The Hartree–Fock weight in 2-borylphenol, from energy moments

2-Borylphenol, C₆H₇BO, is the planar ring C(OH)–C(BH₂)–CH–CH–CH–CH, numbered 1 to 6 in that order, with O7 on C1 and B8 on C2. The ring atoms lie on a circle in the yz plane, with z pointing from its centre to C1 and numbers increasing from +z towards +y, and outside bonds are radial (120° angles within substituents, O–H turned towards the next ring atom). It has C1–C2 = 1.44, C2–C3 = 1.42, C3–C4 = 1.39, C4–C5 = 1.40, C5–C6 = 1.39, C6–C1 = 1.40, C1–O7 = 1.33, C2–B8 = 1.53, O–H = 0.97, B–H = 1.19 and C–H = 1.09 Å. Ĥ is the Coulomb Hamiltonian of 8 π electrons (48 more are frozen) in 8 orbitals: π₁² π₂² π₃² π₄² of Hartree–Fock (RHF) in cc-pVDZ, and the 4 virtual π combinations closest to the STO-3G space. Its rounded integrals define a finite-basis problem, not the continuum one. Energies are in mEh, with totals counted from E(RHF) = −330.844 Eh. The Fock levels are π₁ −596 (66% on O7), π₂ −481 (22% on C4), π₃ −350 (29% on C2), π₄ −313 (32% on C4), π₅ 148 (46% on B8), π₆ 247 (28% on C1), π₇ 308 (39% on B8) and π₈ 474 (21% on C2). Percentages are uncertified weights of orbitals on atoms and, below, of vectors in excitations i → a of the RHF determinant (only the largest are listed).

ψ is the lowest of 1764 ¹A′ states (in Cs), with energy E₀. Bound w = |⟨Φ|ψ⟩|², for the RHF determinant Φ, from its Lanczos coefficients a_k (diagonal) and b_k, which encode its energy moments, and a sharp floor under the second level. Bounds are rounded outwards. Widths are taken from the printed bounds; other table entries, intermediate steps and diagnostics use unrounded values.

As exceptions, (V/D)², the share of the variance and the share of the slack come from the printed numbers.

The second ¹A′ level (57% π₄ → π₅), rounded down, is β = 155. A verified Cholesky factorization of Ĥ − β plus a rank-one term proves that only ψ lies below it (this step needs the whole matrix, and is not timed below). So w is Φ's whole weight below 155. These are the heaviest excitations in ψ, each with the norm V and mean energy D of its part of ĤΦ, and the first-order weight (V/D)² (all uncertified):
excitation | coupling V | energy D | (V/D)² | weight in ψ
π₃ π₄ → π₅ π₆ | 66 | 695 | 0.0090 | 0.011
π₄² → π₆² | 66 | 675 | 0.0096 | 0.0096
π₃² → π₅² | 46 | 669 | 0.0047 | 0.0057
π₂ π₄ → π₆ π₈ | 57 | 1187 | 0.0023 | 0.0051
π₃ π₄ → π₆ π₇ | 56 | 833 | 0.0045 | 0.0049

Their V² make up 34% of the variance, b₁² = 224.25². With a₁ = 0, Cantelli's inequality gives w ≥ 155²/(155² + 224.25²) ≈ 0.323. Next, a₂ = 898.33, so the Ritz values are 449.165 ∓ √(449.165² + 224.25²) = −52.87 and 951.20. As E₀ is below the first, averaging (Ĥ − 951.20)² in Φ gives w ≤ (224.25² + 951.20²)/1004.07² ≈ 0.948 (Gauss). For the other side, the pivots of the Lanczos matrix minus β start from d₁ = −155, with d₂ = 898.33 − 155 + 224.25²/155 = 1067.8. Closing the chain with a* = β + b₂²/d₂ = 155 + 410.34²/1067.8 = 312.7 makes β an eigenvalue, with the levels −88.6, 155 and 1144.7 (Gauss–Radau) and the lowest eigenvector (1, −0.3952, 0.4041). No spectrum with these moments has less weight below β (Chebyshev–Markov–Stieltjes), so w ≥ 1/(1 + 0.3952² + 0.4041²) ≈ 0.757.

Repeating this for 10 steps (27 ms to find a_k and b_k), the lowest levels also enclose E₀ (Lehmann, Ritz). The last column uses the uncertified w = 0.91419:
k | a_k | b_k | d_k | a* | E₀ ≥ | E₀ ≤ | w ≥ | w ≤ | width/(1 − w)
1 | 0 | 224 | −155 | −169 | −324.5 | 0 | 0.323 | 1 | 7.9
2 | 898 | 410 | 1068 | 313 | −88.7 | −52.8 | 0.757 | 0.948 | 2.2
3 | 1301 | 667 | 988 | 605 | −68.9 | −60.2 | 0.864 | 0.928 | 0.75
4 | 1759 | 758 | 1155 | 652 | −64.4 | −62.0 | 0.898 | 0.919 | 0.24
5 | 1895 | 870 | 1243 | 764 | −63.21 | −62.55 | 0.9091 | 0.9161 | 0.082
6 | 2278 | 1073 | 1514 | 915 | −62.89 | −62.67 | 0.9125 | 0.9151 | 0.030
7 | 2045 | 1068 | 1130 | 1164 | −62.810 | −62.726 | 0.9135 | 0.9147 | 0.014
8 | 2413 | 1149 | 1250 | 1212 | −62.784 | −62.748 | 0.91386 | 0.91440 | 0.0063
9 | 2694 | 1186 | 1482 | 1103 | −62.772 | −62.757 | 0.91405 | 0.91428 | 0.0027
10 | 2452 | 1219 | 1348 | 1257 | −62.7668 | −62.7610 | 0.91412 | 0.91423 | 0.0013

At k = 3, 78% of the slack is in the lower bound, whose spectrum puts 0.085 at 155. The true second level has 4.2×10⁻⁵, and the heaviest excited levels have 0.0050 at 415 (11% π₃ → π₈), 0.0054 at 433 (49% π₁ → π₅) and 0.0047 at 584 (16% π₂ → π₈), uncertified. Lowering β to 46 or −19 would leave w ≥ 0.740 or 0.357. Knowing E₀ = −62.76 would give Eckart's w ≥ 155/217.76 ≈ 0.711, and Gordon's w ≤ 1/(1 + (62.76/224.25)²) ≈ 0.928, and then [0.887, 0.918] at k = 2, [0.9075, 0.9151] at k = 3 and [0.9125, 0.9146] at k = 4.